Whole electrons as constraints: FNP⁺ as the N–F bond stretches, (8e, 8o)

The model geometry is linear, with these bond lengths in Å: N–F 1.25; P–N 1.48. From there N–F is set to r = 1.25, 2.5, 3.1 and 4 Å, the pieces moving rigidly. At each point H is the Coulomb Hamiltonian of 8 electrons in the 8 active orbitals of a ¹A₁ CASSCF/def2-SVP solution, with 11 inner orbitals (7 a₁, 2 b₁, 2 b₂) kept full. This finite model is defined by its integrals in double precision, and its lower bounds say nothing about the continuum.

The active orbitals are rotated to diagonalize their Löwdin population on one side of the bond, A (F), assigned to A if that exceeds ½, and made natural within each side. At 4 Å, A has orbital 1 of these (C2v labels):
1 (a₁): F 2pσ
2 (a₁): σ(P–N); N 2s 61%, P 3p 33%
3 (b₁): π(P–N); N 2p 65%, P 3p 34%
4 (b₂): π(P–N); N 2p 65%, P 3p 34%
5 (a₁): σ on N; N 2p 72%, N 2s 19%
6 (b₁): π*(P–N); P 3p 60%, N 2p 34%
7 (b₂): π*(P–N); P 3p 60%, N 2p 34%
8 (a₁): σ*(P–N); P 3p 49%, N 2p 16%

E(r) is H's lowest singlet eigenvalue, in millihartree (mEh) from −494.107 hartree, and the stretching energy is E(4 Å) − E(1.25 Å). Do the density-matrix lower bounds share out fractions of an electron, and what does it buy to forbid that?

Energy bounds are rounded outwards (lower ones down, upper ones up). The gaps and percentages that follow come from the printed numbers.

⟨H⟩ is linear in the one- and two-electron density matrices (the moments), so its minimum under conditions that every state obeys is a lower bound, here certified in interval arithmetic. The minimizing moments are called the optimum. With annihilators a, occupations n = a†a and their total N, ⟨B†B⟩ ≥ 0 for any linear combination B of monomials aa (D), a†a† (Q) or a†a (G). For aaa (T1) or a†aa (T2), the three-electron terms cancel in ⟨B†B + BB†⟩ ≥ 0. The moments are spin-invariant, and obey the sum rules ⟨X(N − 8)⟩ = ⟨XS_z⟩ = 0 for X = 1 or a†a.

A count K, meaning a sum of occupations with integer coefficients, has integer eigenvalues, so ⟨(K − j)(K − j − 1)⟩ ≥ 0 for every whole j. This cut is linear in the moments. It says that if ⟨K⟩ has the fractional part f, then K's variance is at least f(1 − f), where G only asks for 0.

Full CI gives a numerically exact trial state Ψ, and a stretching energy of 112.422 mEh. Each lower bound below is followed by its gap to the trial energy, as a share of that. N_A counts the active electrons on A, and is listed by its mean and variance (rounded and uncertified).
r | E ≤ | N_A in Ψ | E ≥ by DQG | its N_A | E ≥ by DQG+T1+T2 | its N_A
1.25 Å | −0.484 | 1.183, 0.377 | −18.13 (16%) | 1.181, 0.368 | −1.598 (0.99%) | 1.183, 0.376
2.5 Å | 108.42 | 0.990, 0.021 | 78.3 (27%) | 0.992, 0.021 | 106.41 (1.8%) | 0.990, 0.021
3.1 Å | 112.077 | 0.999, 0.002 | 82.1 (27%) | 0.998, 0.003 | 110.115 (1.7%) | 0.999, 0.002
4 Å | 111.938 | 1.000, 0.000 | 82.2 (26%) | 0.999, 0.001 | 109.982 (1.7%) | 1.000, 0.000
At 4 Å neither optimum clearly breaks the cut for N_A, but other counts can still be too sharp.

At 4 Å, Ψ has the leading weights |12221000⟩ 0.891, |12111110⟩ 0.021, |12021200⟩ 0.019, |12201020⟩ 0.019 (digits are occupations), and the mean occupations 1.00, 1.98, 1.91, 1.91, 1.00, 0.09, 0.09, 0.02. The DQG optimum has 1.00, 1.97, 1.82, 1.82, 1.16, 0.10, 0.10, 0.03. A search over coefficients 0 and ±1 now adds, at first one at a time, cuts that are violated by over 0.001 (n with no arrow counts both spins). Each line describes the optimum under the cuts above it, only the first few are shown, and a sum marked ≈ was taken before rounding. From DQG, each line's cut is the best of up to six tried.

From DQG, where E ≥ 82.2:
K = n₃ + n₆ − n₇↓ has the mean 1.822 + 0.099 − 0.049 ≈ 1.871 and, from its terms' variances and covariances, the variance 0.201 + 0.160 + 0.047 + 2(−0.162 + 0.014 − 0.033) ≈ 0.046, below 0.871×0.129 = 0.112 (in Ψ, 1.956 and 0.050). Imposing ⟨(K − 1)(K − 2)⟩ ≥ 0 gives E ≥ 83.1, with 3.0% of the gap closed.
K = n₄ + n₇ − n₆↑ has the mean 1.878 and the variance 0.063, below 0.878×0.122 = 0.107 (in Ψ, 1.956 and 0.050). Imposing ⟨(K − 1)(K − 2)⟩ ≥ 0 gives E ≥ 83.5, with 4.4% of the gap closed so far.
K = n₁↑ + n₆↓ + n₇↓ + n₈↓ − n₆↑ − n₇↑ − n₈↑ has the mean 0.500 and the variance 0.227, below 0.500×0.500 = 0.250 (in Ψ, 0.500 and 0.333). Imposing ⟨K(K − 1)⟩ ≥ 0 gives E ≥ 83.7, with 5.0% of the gap closed so far.
K = n₂↑ + n₃ + n₄ + n₆ + n₇ − n₁ has the mean 3.844 and the variance 0.106, below 0.844×0.156 = 0.132 (in Ψ, 3.990 and 0.015). Imposing ⟨(K − 3)(K − 4)⟩ ≥ 0 gives E ≥ 83.9, with 5.7% of the gap closed so far.

At 2.5 Å, the orbitals are 1 [F 2pσ, a₁], 2 [σ(P–N), a₁], 3 [π(P–N), b₁], 4 [π(P–N), b₂], 5 [σ on N, a₁], 6 [π*(P–N), b₁], 7 [π*(P–N), b₂] and 8 [σ*(P–N), a₁], with the first on A. Ψ has the leading weights |12221000⟩ 0.874, |12111110⟩ 0.021, |12021200⟩ 0.019, |12201020⟩ 0.019, and the mean occupations 0.99, 1.98, 1.91, 1.91, 1.01, 0.09, 0.09, 0.02. The DQG optimum has 0.99, 1.97, 1.83, 1.83, 1.16, 0.10, 0.10, 0.03.

From DQG, where E ≥ 78.3:
K = n₃ + n₆ − n₇↓ has the mean 1.827 + 0.099 − 0.050 ≈ 1.877 and, from its terms' variances and covariances, the variance 0.196 + 0.157 + 0.047 + 2(−0.160 + 0.014 − 0.032) ≈ 0.043, below 0.877×0.123 = 0.108 (in Ψ, 1.957 and 0.049). Imposing ⟨(K − 1)(K − 2)⟩ ≥ 0 gives E ≥ 79.1, with 2.7% of the gap closed.
K = n₃↓ + n₄ + n₇ has the mean 2.850 and the variance 0.081, below 0.850×0.150 = 0.128 (in Ψ, 2.957 and 0.047). Imposing ⟨(K − 2)(K − 3)⟩ ≥ 0 gives E ≥ 79.8, with 5.0% of the gap closed so far.
K = n₁ + n₅ + n₈↑ has the mean 2.143 and the variance 0.108, below 0.143×0.857 = 0.123 (in Ψ, 2.012 and 0.016). Imposing ⟨(K − 2)(K − 3)⟩ ≥ 0 gives E ≥ 79.9, with 5.3% of the gap closed so far.
K = n₁↑ + n₃↑ + n₆↑ − n₄↓ − n₇↓ has the mean 0.496 and the variance 0.239, below 0.496×0.504 = 0.250 (in Ψ, 0.495 and 0.256). Imposing ⟨K(K − 1)⟩ ≥ 0 gives E ≥ 80.0, with 5.6% of the gap closed so far.

The lower bounds after up to 38 such cuts each (at most 12 a round), with the share of each gap that the cut for N_A alone closes, and that all of them close (– if the search found none violated by over 0.001 at the start, or there was no gap):
r | DQG and cuts | N_A alone | all cuts | DQG+T1+T2 and cuts | N_A alone | all cuts
1.25 Å | −18.12 (16%) | – | 0.1% | −1.598 (0.99%) | – | –
2.5 Å | 80.2 (25%) | – | 6.3% | 106.41 (1.8%) | – | –
3.1 Å | 84.3 (25%) | – | 7.3% | 110.115 (1.7%) | – | –
4 Å | 84.4 (24%) | – | 7.4% | 109.982 (1.7%) | – | –

At 4 Å, DQG with cuts (8.7 s, the whole search included) is still looser than DQG+T1+T2 without (2.5 s). In this orbital space the stretching energy is at least 82.2 − (−0.484) = 82.684 mEh by DQG, and at least 109.982 − (−0.484) = 110.466 by DQG+T1+T2.